Frustrating spins 1/2 on a 3×4 grid

All 12 sites have spin s = 1/2. H = Σ J Sᵢ·Sⱼ over 17 bonds:
J = 1 on 1–2, 1–5, 3–4, 4–8, 5–9, 8–12, 9–10, 11–12
J = −1 on 2–6, 3–7, 5–6, 6–7, 6–10, 7–8, 7–11
J = x on 2–3, 10–11
As x rises from 0, bound the first point x* at which the ground state's total spin changes.

Bounds are rounded outwards (lower ones down, upper ones up), and the intercepts and slopes of the states' lines are rounded up. Percentages come from the printed bounds.

Write H = A + xB. For x ≤ 0, Lieb–Mattis applies to the sublattices {1,4,9,12} and {2,3,5,6,7,8,10,11}, of spins 4×1/2 = 2 and 8×1/2 = 4, so S = 2. Let E be the lowest energy with S = 2, and F that of the other 6 sectors. Certified diagonalization (<0.1 s) gives, at x = 0:
S | multiplets | energy ≥ | slope ⟨B⟩ ≤
0 | 132 | −4.693 | −0.449
1 | 297 | −4.940 | −0.296
2 | 275 | −5.245 | 0.244
3 | 154 | −4.179 | 0.425
4 | 54 | −3.082 | 0.427
5 | 11 | −1.424 | 0.501
The one sector left out has energy ≥ 0.249.

Split B into solvable pieces:
  S₂·S₃ ≥ −(1/2)×(1/2 + 1) = −0.75; likewise S₁₀·S₁₁
So B ≥ −2×0.75 = −1.5. By Weyl, F ≥ −4.94 − 1.5x while E's state at x = 0 gives E ≤ −5.244 + 0.244x, so x* ≥ 0.304/1.744 ≥ 0.174.

E and F are concave, so they lie above their chords and below their states' lines ⟨A⟩ + x⟨B⟩. The spin holds while one of E's lines is under F's chords, and has changed once one of F's lines is under E's chords. A coarse scan first finds the spin changed at x = 1, so start there.
x = 1: E ≥ −5.196 with line −4.942 − 0.253x, and F ≥ −5.447 (S = 1) with line −4.724 − 0.722x.
  −5.244 + 0.244x minus F's chord is −0.304 at 0 and 0.447 at 1, so x* ≥ 1×0.304/0.751 ≥ 0.40.
  −4.724 − 0.722x minus E's chord is 0.521 at 0 and −0.25 at 1, so x* ≤ 1×0.521/0.771 ≤ 0.68.
x = 0.5: E ≥ −5.161 with line −5.198 + 0.076x, and F ≥ −5.14 (S = 1) with line −4.886 − 0.506x.
  [0, 0.5] is safe: at worst, at 0.5, −5.160 < −5.140.
  −5.198 + 0.076x minus F's chord is −0.02 at 0.5 and 0.325 at 1, so x* ≥ 0.5 + 0.5×0.02/0.345 ≥ 0.528.
  −4.886 − 0.506x minus E's chord is 0.022 at 0.5 and −0.196 at 1, so x* ≤ 0.5 + 0.5×0.022/0.218 ≤ 0.551.
x = 0.56: E ≥ −5.1566 with line −5.1827 + 0.0468x, and F ≥ −5.1707 (S = 1) with line −4.8728 − 0.5319x.
  −5.1827 + 0.0468x minus F's chord is −0.0193 at 0.5 and 0.014208 at 0.56, so x* ≥ 0.5 + 0.06×0.0193/0.033508 ≥ 0.5345.
  −4.8728 − 0.5319x minus E's chord is 0.02225 at 0.5 and −0.014064 at 0.56, so x* ≤ 0.5 + 0.06×0.02225/0.036314 ≤ 0.5368.
x = 0.535: E ≥ −5.1579 with line −5.1894 + 0.0591x, and F ≥ −5.1576 (S = 1) with line −4.8787 − 0.5211x.
  [0.5, 0.535] is safe: at worst, at 0.535, −5.1577 < −5.1576.
  −5.1894 + 0.0591x minus F's chord is −0.0001815 at 0.535 and 0.014396 at 0.56, so x* ≥ 0.535 + 0.025×0.0001815/0.0145775 ≥ 0.5353.
  −4.8787 − 0.5211x minus E's chord is 0.0004115 at 0.535 and −0.013916 at 0.56, so x* ≤ 0.535 + 0.025×0.0004115/0.0143275 ≤ 0.5358.

So 0.5353 ≤ x* ≤ 0.5358. The width is 0.093% of the lower end, and Weyl's bound reached 33% of that end. To first order in x, S = 1 would cross at (−4.94 + 5.245)/(0.244 + 0.296) ≈ 0.565. Classical spins start to cant near 0.278. Further diagonalization finds a ground state with S = 1 at x = 0.537, 1 and 1.5; S = 0 at x = 2, 3, 5 and 10.